Critical couplings of the tail 1/r⁶ + 4/r⁹ outside a hard core, from Birman–Schwinger traces

In the continuum in three dimensions, H = −∇² − g v(r) (ħ = 1, mass ½), with v(r) = 1/r⁶ + 4/r⁹ outside a hard core at r = 1, where the wavefunction vanishes. Bound states with ℓ = 0 appear at couplings g₁ < g₂ < …. Bound the first two from the sums Tₙ = Σⱼ gⱼ⁻ⁿ, then repeat for ℓ = 1 and for ℓ = 2.

Bounds are rounded outwards (lower ones down, upper ones up). Percentages come from the printed numbers.

At zero energy the decaying radial function is f/r, with f″ = −g v f and f(∞) = 1. It fits the core when the Jost function D(g) = f(1) vanishes. In f = Σ(−g)ⁿfₙ, with f₀ = 1, the step from v fₙ to fₙ₊₁ turns r^(−p) into r^(2−p)/((p − 2)(p − 1)). With D = Σ(−g)ⁿdₙ:

v f₀ = 1/r⁶ + 4/r⁹
f₁ = 1/(20r⁴) + 1/(14r⁷)
d₁ = 1/20 + 1/14 = 17/140 ≈ 0.1214286
v f₁ = 1/(20r¹⁰) + 19/(70r¹³) + 2/(7r¹⁶)
f₂ = 1/(1440r⁸) + 19/(9240r¹¹) + 1/(735r¹⁴)
d₂ = 1/1440 + 19/9240 + 1/735 = 3191/776160 ≈ 0.004111266
v f₂ = 1/(1440r¹⁴) + 67/(13860r¹⁷) + 31/(3234r²⁰) + 4/(735r²³)
f₃ = 1/(224640r¹²) + 67/(3326400r¹⁵) + 31/(1106028r¹⁸) + 2/(169785r²¹)
d₃ = 1/224640 + 67/3326400 + 31/1106028 + 2/169785 ≈ 0.00006440129
d₄ ≈ 5.794773×10⁻⁷, d₅ ≈ 3.380193×10⁻⁹, d₆ ≈ 1.381192×10⁻¹¹

Decimals are shown rounded, and later steps use unrounded values. D is the determinant Π(1 − g/gⱼ) of a positive kernel, so T₁ = d₁, T₂ = d₁T₁ − 2d₂, and so on by Newton's identities:

T₂ = 289/19600 − 3191/388080 = 113/17325 ≈ 0.006522367
T₃ = 1921/2425500 − 54247/108662400 + 5185517/26839612800 = 332743/684684000 ≈ 0.0004859804
T₄ ≈ 0.00005901190 − 0.00002681518 + 7.820157×10⁻⁶ − 2.317909×10⁻⁶ ≈ 0.00003769897
T₅ ≈ 2.946322×10⁻⁶, T₆ ≈ 2.306230×10⁻⁷

Positivity means Tₙ^(−1/n) < g₁ < Tₙ₋₁/Tₙ. By Bonferroni's inequalities, the first zero of D cut off at order n is a lower bound for odd n and an upper one for even n. A validated node count gives 12.7700221 < g₁ < 12.7700222, and brackets give each printed bound's relative error, from the middle of that interval.

n | Tₙ^(−1/n) | Tₙ₋₁/Tₙ | zero at order n
1 | 8.2 (36%) | none | 8.2 (36%)
2 | 12.38 (3.1%) | 18.7 (46%) | none
3 | 12.719 (0.40%) | 13.43 (5.2%) | 12.47 (2.3%)
4 | 12.7619 (0.064%) | 12.90 (1.0%) | 12.796 (0.20%)
5 | 12.7686 (0.011%) | 12.796 (0.20%) | 12.7686 (0.011%)
6 | 12.76976 (0.0021%) | 12.7755 (0.043%) | 12.770074 (0.00041%)

Four traces also define a 2×2 Ritz problem, (T₁ − gT₂)(T₃ − gT₄) = (T₂ − gT₃)², or g² − 145.0107g + 1696.332 = 0. Its roots G₁ ≈ 12.8338 and G₂ ≈ 132.18 give g₁ ≤ 12.834, 2.0 times closer than T₃/T₄, and g₂ ≤ 132.2. Taking G₂⁻⁴ ≈ 3.28×10⁻⁹ out of T₄ raises that trace's bound from 12.76196 to g₁ ≥ 12.76224, which removes 3.5% of its error. Taking G₁⁻² ≈ 0.0060714 out of T₂ gives g₂ ≥ 47.0, which is 18% below the node count's g₂ ≈ 57.483.

For ℓ = 1, the divisor is (p − 2)(p + 1):
v f₀ = 1/r⁶ + 4/r⁹
f₁ = 1/(28r⁴) + 2/(35r⁷)
d₁ = 1/28 + 2/35 = 13/140 ≈ 0.09285714
v f₁ = 1/(28r¹⁰) + 1/(5r¹³) + 8/(35r¹⁶)
f₂ = 1/(2464r⁸) + 1/(770r¹¹) + 4/(4165r¹⁴)
d₂ = 1/2464 + 1/770 + 4/4165 = 3907/1466080 ≈ 0.002664930
v f₂ = 1/(2464r¹⁴) + 9/(3080r¹⁷) + 282/(45815r²⁰) + 16/(4165r²³)
f₃ = 1/(443520r¹²) + 1/(92400r¹⁵) + 47/(2886345r¹⁸) + 2/(262395r²¹)
d₃ = 1/443520 + 1/92400 + 47/2886345 + 2/262395 = 68317/1847260800 ≈ 0.00003698287
d₄ ≈ 3.022621×10⁻⁷
T₂ = 169/19600 − 3907/733040 = 431/130900 ≈ 0.003292590
T₃ = 5603/18326000 − 50791/205251200 + 68317/615753600 = 1163/6872250 ≈ 0.0001692313
T₄ ≈ 0.000015714338 − 8.774520×10⁻⁶ + 3.434123×10⁻⁶ − 1.209048×10⁻⁶ ≈ 9.164893×10⁻⁶
Then g² − 191.1636g + 3170.608 = 0, so 18.175 ≤ g₁ ≤ 18.35 and, from T₂, 55.7 ≤ g₂ ≤ 173.

For ℓ = 2, the divisor is (p − 2)(p + 3):
v f₀ = 1/r⁶ + 4/r⁹
f₁ = 1/(36r⁴) + 1/(21r⁷)
d₁ = 1/36 + 1/21 = 19/252 ≈ 0.07539683
v f₁ = 1/(36r¹⁰) + 10/(63r¹³) + 4/(21r¹⁶)
f₂ = 1/(3744r⁸) + 5/(5544r¹¹) + 2/(2793r¹⁴)
d₂ = 1/3744 + 5/5544 + 2/2793 = 72277/38342304 ≈ 0.001885046
v f₂ = 1/(3744r¹⁴) + 71/(36036r¹⁷) + 797/(184338r²⁰) + 8/(2793r²³)
f₃ = 1/(763776r¹²) + 71/(10810800r¹⁵) + 797/(76315932r¹⁸) + 4/(762489r²¹)
d₃ = 1/763776 + 71/10810800 + 797/76315932 + 4/762489 ≈ 0.00002356620
d₄ ≈ 1.769940×10⁻⁷
T₂ = 361/63504 − 72277/19171152 = 5899/3081078 ≈ 0.001914590
T₃ = 5899/40864824 − 72277/508540032 + 171214943/2421758908800 ≈ 0.00007292610
T₄ ≈ 5.4983965×10⁻⁶ − 3.6090892×10⁻⁶ + 1.7768164×10⁻⁶ − 7.079760×10⁻⁷ ≈ 2.958148×10⁻⁶
Then g² − 241.4762g + 5305.796 = 0, so 24.113 ≤ g₁ ≤ 24.45 and, from T₂, 64.3 ≤ g₂ ≤ 218.

In these two cases node counts give g₁ ≈ 18.196 and 24.159, and g₂ ≈ 70.033 and 82.817, so g₂/g₁ goes from 4.50 to 3.85 and 3.43. Bargmann's 1/T₁ now falls short of g₁ by 41% and 45%, and T₂^(−1/2) by 4.2% and 5.4%. Since 24.45 < 47.0, the first ℓ = 2 level binds before the second ℓ = 0 level.